Orientation of 1,1,1-trichlorodisilane in 10 kV/cm and 20 GW/cm²

Treat 1,1,1-trichlorodisilane (SMILES [SiH3][Si](Cl)(Cl)Cl) as a rigid symmetric top with B = 1.165 GHz. A static field of 10 kV/cm acts on its dipole of 1.83 D, and a nonresonant laser of 20 GW/cm², polarized along that field, acts on its polarizability anisotropy of 1.3 Å³ (B3LYP/def2-SVPD). The coupling is 0.5034 GHz per D·kV/cm and 0.3163 GHz per Å³·GW/cm². In units of B, rounded, with constants dropped and nuclear spin ignored,

H = J² − 7.91 cos θ − 7.06 cos²θ,

where θ is the angle between axis and field. The angular momentum J has projection M = 2 on the field and K = 2 on the axis. Bound the lowest energy E in this sector, and its ⟨cos θ⟩. All claims are about this model, not about experiment.

Bounds, including derived ones and the tabulated min U and max U, are rounded outwards (lower ones down, upper ones up). Slacks come from the printed numbers.

Put c = cos θ and write the state's θ dependence as (1 + c)²f(c). Then H takes f to −(1 − c²)f″ + (−4 + 6c)f′ + (6 − 7.91c − 7.06c²)f. Dropping the derivatives gives E ≥ −8.97, from c = 1. The field-free state f = 1 has ⟨c⟩ = 2/3 and ⟨c²⟩ = 11/21, so E ≤ −2.971.

For f = exp(∫W dc) the local energy is

U = 6 − 7.91c − 7.06c² + (−4 + 6c)W − (1 − c²)(W′ + W²),

and Barta's inequalities put E between its least and greatest values on [−1, 1]. The least is concave in W, so finding a good polynomial W is a convex problem.

W = 1.3 gives U = −0.89 − 0.11c − 5.37c², with minima −6.15 at c = −1 and −6.37 at c = 1.

W = 1.63 + 0.46c gives U = −3.6369 − 1.4696c − 1.3947c² + 1.4996c³ + 0.2116c⁴, with minima −4.8500 at c = −1 and −4.8627 at c = 0.86.

W = 1.75809 + 0.4594c − 0.1335c² gives U ≈ −4.58264 − 0.547393c + 0.039042c² + 0.669993c³ − 0.276184c⁴ − 0.12266c⁵ + 0.017822c⁶, with minima −4.80190 at c = −1, −4.80196 at c = 0.73 and −4.80202 at c = 1.

In the table, Ritz's upper bound uses a polynomial f of one degree more than W. Degree 25 gives E ≤ −4.79776641, which is 1.83 below the field-free state's energy. Slack is the distance from min U up to that bound, relative to 1.83. The moments are those of the dual optimum, an uncertified distribution on the lowest points of U.

degree of W | min U | slack | max U | Ritz | ⟨c⟩ | ⟨c²⟩ | time
0 | −6.4 | 88% | −0.8 | −4.51 | 0.667 | 1.000 | 30 ms
1 | −4.863 | 3.6% | −3.3 | −4.767 | 0.837 | 0.747 | 40 ms
2 | −4.8021 | 0.24% | −4.39 | −4.7956 | 0.844 | 0.737 | 70 ms
3 | −4.79796 | 0.011% | −4.741 | −4.79766 | 0.844 | 0.736 | 100 ms
5 | −4.79776682 | 2.2×10⁻⁵% | −4.65 | −4.79776631 | 0.844 | 0.736 | 200 ms

The state of degree 25 has ⟨c⟩ = 0.844 and ⟨c²⟩ = 0.736. Altogether −4.79776682 ≤ E ≤ −4.79776641, or about −5.589 GHz for 1,1,1-trichlorodisilane. Ritz's bound is at least as close as Barta's in every row. The constant W = 7.91/6 would make U flat, and the bound exact, if the cos²θ coupling were W² ≈ 1.74 in place of 7.06.

E is concave in the coupling x = 7.91 of cos θ, with slope −⟨cos θ⟩. Lower bounds on either side (each from its own W), with the Ritz bound at x (rounded up), therefore enclose the slope. W of degree 0 gives E ≥ 0.2 at x = −2.09 and E ≥ −13.5 at 17.91, so (0.2 + 4.7)/10 ≤ ⟨cos θ⟩ ≤ (−4.7 + 13.5)/10, or 0.49 ≤ ⟨cos θ⟩ ≤ 0.88. W of degree 1 gives E ≥ 3.26 at x = −2.09 and E ≥ −13.41 at 17.91, so (3.26 + 4.79)/10 ≤ ⟨cos θ⟩ ≤ (−4.79 + 13.41)/10, or 0.805 ≤ ⟨cos θ⟩ ≤ 0.862. W of degree 5 gives E ≥ −4.7893225 at x = 7.9 and E ≥ −4.8062116 at 7.92, so (−4.7893225 + 4.7977664)/0.01 ≤ ⟨cos θ⟩ ≤ (−4.7977664 + 4.8062116)/0.01, or 0.84439 ≤ ⟨cos θ⟩ ≤ 0.84452. The mean dipole of 1,1,1-trichlorodisilane along the field is between 1.54523 and 1.54548 D.

Gaps and ratios use the printed bounds unless stated. Intermediate decimals and uncertified values are each rounded from full precision. The final lower bound is the table's at degree 5.